Anticommuting sets for an Ising–XXZ model on a square

Each site has a spin ½ with Pauli matrices X, Y, Z, and a string is a product of these. Enclose the lowest eigenvalue E₀ of
  (a) H = 3Z₁Z₂ + 3Z₁Z₄ + 3Z₂Z₃ + 3Z₃Z₄ + X₂X₃ + Y₂Y₃ + X₁X₄ + Y₁Y₄
  (b) H = Z₁Z₂ + Z₁Z₄ + Z₂Z₃ + Z₃Z₄ + 2X₃X₄ + 2Y₃Y₄ + 2X₁X₂ + 2Y₁Y₂
  (c) H = 2Z₁Z₂ + 2Z₁Z₄ + 2Z₂Z₃ + 2Z₃Z₄ + X₁X₂ + Y₁Y₂ + X₃X₄ + Y₃Y₄

Bounds are rounded outwards (lower ones down, upper ones up). Percentages come from the rounded numbers as printed.

(a) Giving each term its own lowest eigenvalue, E₀ ≥ −16. These terms anticommute:
  Z₁Z₂ with X₂X₃, Y₂Y₃, X₁X₄, Y₁Y₄
  Z₃Z₄ with X₂X₃, Y₂Y₃, X₁X₄, Y₁Y₄
A sum Σ aP of mutually anticommuting strings squares to Σ a², so it is at least −√(Σ a²). Splitting the terms into such groups,
  3Z₁Z₂ + X₂X₃ ≥ −√(9 + 1) = −√10
  3Z₃Z₄ + Y₁Y₄ ≥ −√(9 + 1) = −√10
  3Z₂Z₃ + Y₂Y₃ + X₁X₄ + 3Z₁Z₄ ≥ −8 (term by term)
and E₀ ≥ −8 − 2√10 ≥ −14.3246.

Putting a = ⟨P⟩ gives Σ⟨P⟩² ≤ 1 on any such set. These inequalities can be added with weights, even where the sets overlap. The weighted sets
  3 × {Z₁Z₂, X₂X₃}
  5 × {Z₂Z₃}
  3 × {Z₁Z₂, Y₂Y₃}
  5 × {Z₁Z₄}
  3 × {Z₃Z₄, X₁X₄}
  3 × {Z₃Z₄, Y₁Y₄}
add up to 6⟨Z₁Z₂⟩² + 5⟨Z₁Z₄⟩² + 5⟨Z₂Z₃⟩² + 6⟨Z₃Z₄⟩² + 3⟨X₂X₃⟩² + 3⟨Y₂Y₃⟩² + 3⟨X₁X₄⟩² + 3⟨Y₁Y₄⟩² ≤ 22. By Cauchy–Schwarz, with each squared coupling divided by its coefficient in that sum,
  ⟨H⟩² ≤ 22·(9/6 + 9/5 + 9/5 + 9/6 + 1/3 + 1/3 + 1/3 + 1/3) = 2618/15,
so E₀ ≥ −13.2112.

For an upper bound, take these blocks side by side (unnormalized, with Z = 1 on ↑):
  6|↑↓⟩ − |↓↑⟩ on sites 1 and 4, with ⟨Z₁⟩ = 35/37, ⟨Z₄⟩ = −35/37, ⟨X₁X₄⟩ = ⟨Y₁Y₄⟩ = −12/37, ⟨Z₁Z₄⟩ = −1
  |↑↓⟩ − 6|↓↑⟩ on sites 2 and 3, with ⟨Z₂⟩ = −35/37, ⟨Z₃⟩ = 35/37, ⟨X₂X₃⟩ = ⟨Y₂Y₃⟩ = −12/37, ⟨Z₂Z₃⟩ = −1
A term's mean is the product of its parts' means in the blocks. This gives ⟨H⟩ = 3·(35/37)·(−35/37) + 3·(−1) + 3·(−1) + 3·(35/37)·(−35/37) − 12/37 − 12/37 − 12/37 − 12/37 ≤ −12.6661.

Hence −13.2112 ≤ E₀ ≤ −12.6661, a gap of 4.3% of the trial energy's depth below the spectrum's mean (at 0). Numerically (uncertified) E₀ ≈ −13.2111, so the upper bound has over 99% of the slack.

(b) Term by term, E₀ ≥ −12. These terms anticommute:
  Z₁Z₄ with X₃X₄, Y₃Y₄, X₁X₂, Y₁Y₂
  Z₂Z₃ with X₃X₄, Y₃Y₄, X₁X₂, Y₁Y₂
Grouping the terms,
  Z₂Z₃ + 2Y₃Y₄ ≥ −√(1 + 4) = −√5
  2X₃X₄ + Z₁Z₄ ≥ −√(4 + 1) = −√5
  2X₁X₂ + Z₁Z₂ + 2Y₁Y₂ + Z₃Z₄ ≥ −6 (term by term)
and E₀ ≥ −6 − 2√5 ≥ −10.4722.

The weighted sets
  1 × {Z₁Z₂}
  2 × {Z₂Z₃, X₁X₂}
  2 × {Z₂Z₃, Y₁Y₂}
  2 × {Z₁Z₄, X₃X₄}
  1 × {Z₃Z₄}
  2 × {Z₁Z₄, Y₃Y₄}
add up to ⟨Z₁Z₂⟩² + 4⟨Z₁Z₄⟩² + 4⟨Z₂Z₃⟩² + ⟨Z₃Z₄⟩² + 2⟨X₃X₄⟩² + 2⟨Y₃Y₄⟩² + 2⟨X₁X₂⟩² + 2⟨Y₁Y₂⟩² ≤ 10. By Cauchy–Schwarz,
  ⟨H⟩² ≤ 10·(1 + 1/4 + 1/4 + 1 + 4/2 + 4/2 + 4/2 + 4/2) = 105,
so E₀ ≥ −√105 ≥ −10.2470.

For an upper bound, start from the state with X₁X₂ = Y₁Y₂ = X₃X₄ = Y₃Y₄ = −1. With c = cos θ and s = sin θ, U = exp(iθG/2) has U†PU = cP + i·sPG if P anticommutes with G. Apply U for
  G = Z₂Y₃X₄, c₁ = 40/41, s₁ = 9/41
Only products of the fixed strings have nonzero means in the starting state, so ⟨Z₁Z₂⟩ = ⟨Z₃Z₄⟩ = −1, ⟨Z₁Z₄⟩ = ⟨Z₂Z₃⟩ = −s₁ = −9/41, ⟨X₃X₄⟩ = ⟨Y₃Y₄⟩ = ⟨X₁X₂⟩ = ⟨Y₁Y₂⟩ = −c₁ = −40/41. This gives ⟨H⟩ = −1 − 9/41 − 9/41 − 1 + 2·(−40/41) + 2·(−40/41) + 2·(−40/41) + 2·(−40/41) = −420/41 ≤ −10.2439.

Hence −10.2470 ≤ E₀ ≤ −10.2439, a gap of 0.030% of the trial energy's depth below the spectrum's mean (at 0). Numerically E₀ ≈ −10.24621, so the upper bound has 75% of the slack.

(c) Term by term, E₀ ≥ −12. These terms anticommute:
  Z₁Z₄ with X₁X₂, Y₁Y₂, X₃X₄, Y₃Y₄
  Z₂Z₃ with X₁X₂, Y₁Y₂, X₃X₄, Y₃Y₄
Grouping the terms,
  2Z₂Z₃ + Y₃Y₄ ≥ −√(4 + 1) = −√5
  X₃X₄ + 2Z₁Z₄ ≥ −√(1 + 4) = −√5
  X₁X₂ + 2Z₁Z₂ + Y₁Y₂ + 2Z₃Z₄ ≥ −6 (term by term)
and E₀ ≥ −6 − 2√5 ≥ −10.4722.

The weighted sets
  3 × {Z₁Z₂}
  2 × {Z₂Z₃, X₁X₂}
  2 × {Z₂Z₃, Y₁Y₂}
  2 × {Z₁Z₄, X₃X₄}
  3 × {Z₃Z₄}
  2 × {Z₁Z₄, Y₃Y₄}
add up to 3⟨Z₁Z₂⟩² + 4⟨Z₁Z₄⟩² + 4⟨Z₂Z₃⟩² + 3⟨Z₃Z₄⟩² + 2⟨X₁X₂⟩² + 2⟨Y₁Y₂⟩² + 2⟨X₃X₄⟩² + 2⟨Y₃Y₄⟩² ≤ 14. By Cauchy–Schwarz,
  ⟨H⟩² ≤ 14·(4/3 + 4/4 + 4/4 + 4/3 + 1/2 + 1/2 + 1/2 + 1/2) = 280/3,
so E₀ ≥ −9.6610.

For an upper bound, take these blocks side by side:
  |↑↓⟩ − 4|↓↑⟩ on sites 1 and 2, with ⟨Z₁⟩ = −15/17, ⟨Z₂⟩ = 15/17, ⟨X₁X₂⟩ = ⟨Y₁Y₂⟩ = −8/17, ⟨Z₁Z₂⟩ = −1
  |↑↓⟩ − 4|↓↑⟩ on sites 3 and 4, with ⟨Z₃⟩ = −15/17, ⟨Z₄⟩ = 15/17, ⟨X₃X₄⟩ = ⟨Y₃Y₄⟩ = −8/17, ⟨Z₃Z₄⟩ = −1
This gives ⟨H⟩ = 2·(−1) + 2·(−15/17)·(15/17) + 2·(15/17)·(−15/17) + 2·(−1) − 8/17 − 8/17 − 8/17 − 8/17 = −2600/289 ≤ −8.9965.

Hence −9.6610 ≤ E₀ ≤ −8.9965, a gap of 7.4% of the trial energy's depth below the spectrum's mean (at 0). Numerically E₀ ≈ −9.6569, so the upper bound has over 99% of the slack. In the numerical ground state the sets have Σ⟨P⟩² ≈ 1.00, 1.00, 1.00, 1.00, 1.00, 1.00. Equality in the bound would need, among other things, ⟨Z₁Z₄⟩ ≈ −0.72, ⟨Z₂Z₃⟩ ≈ −0.72 and ⟨X₁X₂⟩ ≈ −0.72, where that state has −0.71, −0.71 and −0.71.